Torsional levels of 5-vinylpyrimidine

Let φ be the C–C–C–C dihedral angle of 5-vinylpyrimidine (SMILES C=Cc1cncnc1). In cm⁻¹, on 2π-periodic functions,

H = −(d/dφ)F(d/dφ) + V, F = 1.5 + 0.1 cos 2φ,
V = 360 − 492 cos 2φ + 144 cos 4φ + 15 cos 6φ.

V was fitted to MP2/def2-TZVP energies along a relaxed scan (rms error under 0.5 cm⁻¹ before rounding), and F to the inverse reduced moment of inertia; the rounded numbers define H. Let E₀ < E₁ < … be the levels whose states are even in φ and have period π. Bound the ground level E₀ and the spacings above it, and find what they prove about the shape of 5-vinylpyrimidine. All claims are about this model, not about experiment.

Bounds, including derived ones, the tabulated min U and any figure marked "at least" or "at most", are rounded outwards (lower ones down, upper ones up). Percentages come from the printed numbers.

Between 0° and 90°, V peaks at 0° (27.0) and 90° (981.0). The well at 21° has V = 0.55 and V″ = 1460.7, so its harmonic quantum is √(2·1.5754·1460.7) = 67.84 and its harmonic ground level 34.47.

For any S(φ), Barta's inequality with exp S gives E₀ ≥ min U, where U = V − (FS′)′ − FS′². A cosine series S makes U a polynomial in cos 2φ, whose minimum is checked by Sturm's theorem.

S = 0.8 cos 2φ gives U ≈ 358.1 − 487.3 cos 2φ + 146.2 cos 4φ + 15.1 cos 6φ, with the minimum 2.4 at 21°.

S = 6.24 cos 2φ − 1.64 cos 4φ gives a U with the minima 18.74 at 16° and 18.81 at 44°.

S = 3.565 cos 2φ − 0.3365 cos 4φ − 0.3275 cos 6φ gives a U with the minima 20.719 at 12° and 20.725 at 30°.

cosines in S | best min U found | distance to the upper bound 21.616212, relative to the zero-point energy 21.1 | time
1 | 2.4 | 91% | 70 ms
2 | 18.7 | 14% | 100 ms
3 | 20.71 | 4.3% | 200 ms
4 | 21.20 | 2.0% | 200 ms
6 | 21.560 | 0.27% | 300 ms
8 | 21.6083 | 0.037% | 600 ms
12 | 21.61603 | 0.00086% | 1.1 s

Excited levels need another argument. Keep cos mφ for even m ≤ M. Within the omitted waves H ≥ 1.4m², and only the first 3 of them couple back, so a finite matrix bounds every level from below. That floor passes E₁ only from m ≈ √(83.04/1.4) = 7.7. The upper ends are Ritz values, and the results after this table use M = 32. Rows that would repeat the one above are left out.

M | E₀ | E₁ | time
8 | [−13, 23] | [28, 88] | 5 ms
12 | [21.601, 21.631] | [79.8, 83.7] | 6 ms
16 | [21.61575, 21.61654] | [83.0415, 83.0460] | 7 ms
20 | [21.616204, 21.616223] | [83.04271, 83.04292] | 8 ms
24 | [21.616211, 21.616212] | [83.042809, 83.042812] | 9 ms
28 | [21.616211, 21.616212] | [83.042810, 83.042811] | 10 ms

In this table Barta's bound with 4 cosines is passed at M = 12. The lowest harmonic level, 34.47, is too high by at least 12.

With E₁ in [83.042810, 83.042811], the spacing E₁ − E₀ is 61.426 to 61.427. The same truncation works in the other sectors, where the bounds are subtracted before rounding. Among sin mφ with even m, the lowest level is 17.625 to 17.626 above E₀. Among cos mφ with odd m, the lowest level is at most 3×10⁻¹⁰ above E₀. Among sin mφ with odd m, the lowest level is 17.625 to 17.626 above E₀. E₀ is about 5.4 below the lowest peak, at 0°.

Gaps and ratios use the printed bounds unless stated. Intermediate decimals and uncertified values are each rounded from full precision, but the harmonic levels use the printed ones.